Moment hierarchy for the mixed-field Ising antiferromagnet on the Shastry–Sutherland lattice with centred squares, J = (1, 1, 1), g = 1.5, h = 2

Spins 1/2 with Pauli matrices X, Y, Z sit on the infinite Shastry–Sutherland lattice with centred squares. Its 2D cell has six sites (A1 to A4, B1, B2), and A2(0,−1) is A2 shifted by (0,−1) cells. Each cell's 18 bonds form three symmetry classes:
class 1, J₁ = 1: A1–A2, A1–A2(0,−1), A1–A3, A1–A3(−1,0), A2–A4, A2–A4(−1,0), A3–A4, A3–A4(0,−1) (making a connected net)
class 2, J₂ = 1: A1–A4(−1,0), A2–A3(0,1) (making dimers)
class 3, J₃ = 1: A1–B1, A1–B2, A2–B1(0,1), A2–B2, A3–B1(1,0), A3–B2, A4–B1(1,1), A4–B2 (spokes, making a connected net)
H = Σ J ZᵢZⱼ − h Σ Xᵢ − g Σ Zᵢ counts each bond once, with g = 1.5 and h = 2. Bound the ground-state energy per site, e.

Bounds and proved ranges are rounded outwards (lower ends down, upper ends up). Gaps and percentages come from the printed numbers.

Let z₁, z₂, z₃ be the means of ⟨ZZ⟩ over each class, x(A), x(B) those of ⟨X⟩ over each letter's sites and m(A), m(B) those of ⟨Z⟩ over each letter's sites. Then e = (4/3)z₁ + (1/3)z₂ + (4/3)z₃ − (4/3)x(A) − (2/3)x(B) − m(A) − 0.5 m(B). Squares give a first bound. Products are symmetrized, so that anticommuting strings cancel, and a string outside H is bounded by ±1.
Call A1 site 0 and A2, A3, A2(0,−1), A3(−1,0), A4(−1,0), B1, B2 sites 1 to 7, with T₁ = Z₀Z₁+Z₀Z₂+Z₀Z₃+Z₀Z₄, T₂ = Z₀Z₅, T₃ = Z₀Z₆+Z₀Z₇, T₄ = X₀ and T₅ = Z₀. For V = −1.2 − 0.15 T₁ − 0.23 T₂ + T₄ + 0.16 T₅,
  0 ≤ V² = 1.44 + 0.36 T₁ + 0.552 T₂ − 2.4 T₄ − 0.384 T₅ + 0.0225 T₁² + 0.069 T₁T₂ − 0.3 T₁T₄ − 0.048 T₁T₅ + 0.0529 T₂² − 0.46 T₂T₄ − 0.0736 T₂T₅ + T₄² + 0.32 T₄T₅ + 0.0256 T₅².
On average T₁ = 4z₁, T₂ = z₂, T₄ = x(A), T₅ = m(A), T₁² ≤ 14 + 2z₂, T₁T₂ ≤ 2 + 2z₁, T₁T₄ = 0, T₁T₅ = 4m(A), T₂² = 1, T₂T₄ = 0, T₂T₅ = m(A), T₄² = 1, T₄T₅ = 0 and T₅² = 1, so 1.578 z₁ + 0.597 z₂ − 2.4 x(A) − 0.6496 m(A) ≥ −2.9715.
Call B1 site 0 and A1, A2(0,−1), A3(−1,0), A4(−1,−1) sites 1 to 4, with T₁ = Z₀Z₁+Z₀Z₂+Z₀Z₃+Z₀Z₄, T₂ = X₀ and T₃ = Z₀. For V = −1.55 − 0.5 T₁ + T₂ + 0.75 T₃,
  0 ≤ V² = 2.4025 + 1.55 T₁ − 3.1 T₂ − 2.325 T₃ + 0.25 T₁² − T₁T₂ − 0.75 T₁T₃ + T₂² + 1.5 T₂T₃ + 0.5625 T₃².
On average T₁ = 4z₃, T₂ = x(B), T₃ = m(B), T₁² ≤ 8 + 8z₁, T₁T₂ = 0, T₁T₃ = 4m(A), T₂² = 1, T₂T₃ = 0 and T₃² = 1, so 2z₁ + 6.2 z₃ − 3.1 x(B) − 3m(A) − 2.325 m(B) ≥ −5.965.
Multiplying by 5/9 and 20/93 and adding gives e ≥ −2.93363 + R, with the remainder R = 0.02656 z₁ + 0.00167 z₂ + 0.00606 m(A) (rounded away from zero). Since z₁ ≥ −1, z₂ ≥ −1 and m(A) ≥ −1, R ≥ −0.03429. So e ≥ −2.9680.

Any state bounds e from above. These repeat a unit along the given cell vectors, perhaps with commuting or disjoint gates on top, so that interval arithmetic can evaluate them on the infinite lattice.
optimized unit | repeated by | e ≤
six unentangled spins | (1,0) (0,1) | −2.2809
six spins with 18 commuting gates exp(−iθSᶻSᶻ), one a bond, in local axes | (1,0) (0,1) | −2.3811
one 16-site and one 8-site cluster | (2,0) (0,2) | −2.3435
one 12-site cluster joined by two 4-site and one 3-site gate | (1,1) (1,−1) | −2.3937

The matrix ⟨P†Q⟩ over any list of operators is positive semidefinite in every state. A ground state averaged over symmetries keeps its energy, so entries can be equated under translations and 8 point operations, and many vanish or coincide by spin symmetries and time reversal. Optimizing over the remaining entries, or moments, is a semidefinite program, whose dual certificate is verified in interval arithmetic. Lists are centred on A1 and B1, with 1 included, and reach is the sum of an operator's sites' distances from the centre, in bonds. For example, with A1, A2, A4(−1,0), B1 as sites 0 to 3, the matrix's real part includes
P \ Q | Z₀ | Z₁ | Z₂ | Z₃ | iY₀
Z₀ | 1 | z₁ | z₂ | z₃ | x(A)
Z₁ | z₁ | 1 | z₁ | ⟨Z₁Z₃⟩ | 0
Z₂ | z₂ | z₁ | 1 | ⟨Z₂Z₃⟩ | 0
Z₃ | z₃ | ⟨Z₁Z₃⟩ | ⟨Z₂Z₃⟩ | 1 | 0
iY₀ | x(A) | 0 | 0 | 0 | 1

rung | operators added (how many at each centre) | moments | e ≥ | relative gap to −2.3937 | seconds
1 | X, Y, Z to reach 1 (24+15); H's own bond strings to reach 1 (7+4) | 81 | −2.5200 | 5.3% | <0.1
2 | X, Y, Z to reach 2 (69+51); H's own bond strings to reach 3 (36+24) | 504 | −2.4537 | 2.5% | 0.3
3 | other Pauli strings on bonds to reach 1 (56+32) | 1377 | −2.4359 | 1.8% | 1
4 | X, Y, Z to reach 3 (141+111); H's own bond strings to reach 4 (53+36); other Pauli strings on bonds to reach 2 (112+64) | 3845 | −2.4291 | 1.5% | 22

Starting from rung 3's −2.4359, each group of operators is either dropped or extended by one shell, and the extensions' gains were used to choose rung 4:
operators | e ≥ if dropped | next reach (how many) | moments | e ≥ if extended
X, Y, Z | −2.5097 | 3 (141+111) | 2407 | −2.4309
H's own bond strings | −2.4371 | 4 (53+36) | 1681 | −2.4355
other Pauli strings on bonds | −2.4537 | 2 (112+64) | 2386 | −2.4330
Dropping X, Y, Z costs most, 0.0738 or 175% of that rung's gap. Of the extensions that were run, that of X, Y, Z gains most, 0.005 or 12% of that rung's gap.

Rung 4 raises the −2.9680 worked out above to −2.4291, with a separate certificate that isn't printed. So −2.4291 ≤ e ≤ −2.3937, which is 0.1128 to 0.1482 below the unentangled state's −2.2809. Diagonalizing 12 sites with periods (1,1) (1,−1) gives an uncertified −2.4234. Minimizing and maximizing a mean under rung 3 and e ≤ −2.3937 bounds it too.
symmetry-averaged mean | rung 4, uncertified | best trial state | proved range
z₁ | −0.212 | −0.153 | −0.504 to −0.050
z₂ | −0.110 | −0.071 | −0.410 to 0.390
z₃ | −0.098 | −0.089 | not run
x(A) | 0.848 | 0.893 | not run
x(B) | 0.847 | 0.858 | not run
m(A) | 0.083 | 0.085 | not run
m(B) | 0.402 | 0.399 | 0.056 to 0.699
ZZ on A1–B1(0,1) (2 steps) | 0.114 | not run | −0.036 to 0.293
ZZ on A1–A4 (2 steps) | 0.185 | not run | −0.032 to 0.531
ZZ on A1–B1(1,1) (3 steps) | −0.020 | not run | −0.334 to 0.208
ZZ on A1–B1(−1,0) (3 steps) | 0.024 | not run | not run
ZZ on A1–B1(1,−1) (4 steps) | 0.061 | not run | not run

At other values of h, rung 3 and a state with commuting gates, its repeating unit and angles chosen afresh for each row, give these bounds, beside some of the rung's uncertified means:
h | e ≥ | e ≤ | relative gap | x(A) | x(B) | ZZ on A1–B1(0,1)
0.5 | −1.5566 | −1.5558 | 0.051% | 0.18 | 0.32 | 0.00
1 | −1.7355 | −1.7202 | 0.89% | 0.45 | 0.59 | 0.09
1.5 | −2.0426 | −1.9911 | 2.6% | 0.70 | 0.74 | 0.16
2.5 | −2.8714 | −2.8388 | 1.1% | 0.90 | 0.89 | 0.09
3 | −3.3272 | −3.3061 | 0.64% | 0.93 | 0.92 | 0.08
4 | −4.2686 | −4.2580 | 0.25% | 0.96 | 0.95 | 0.05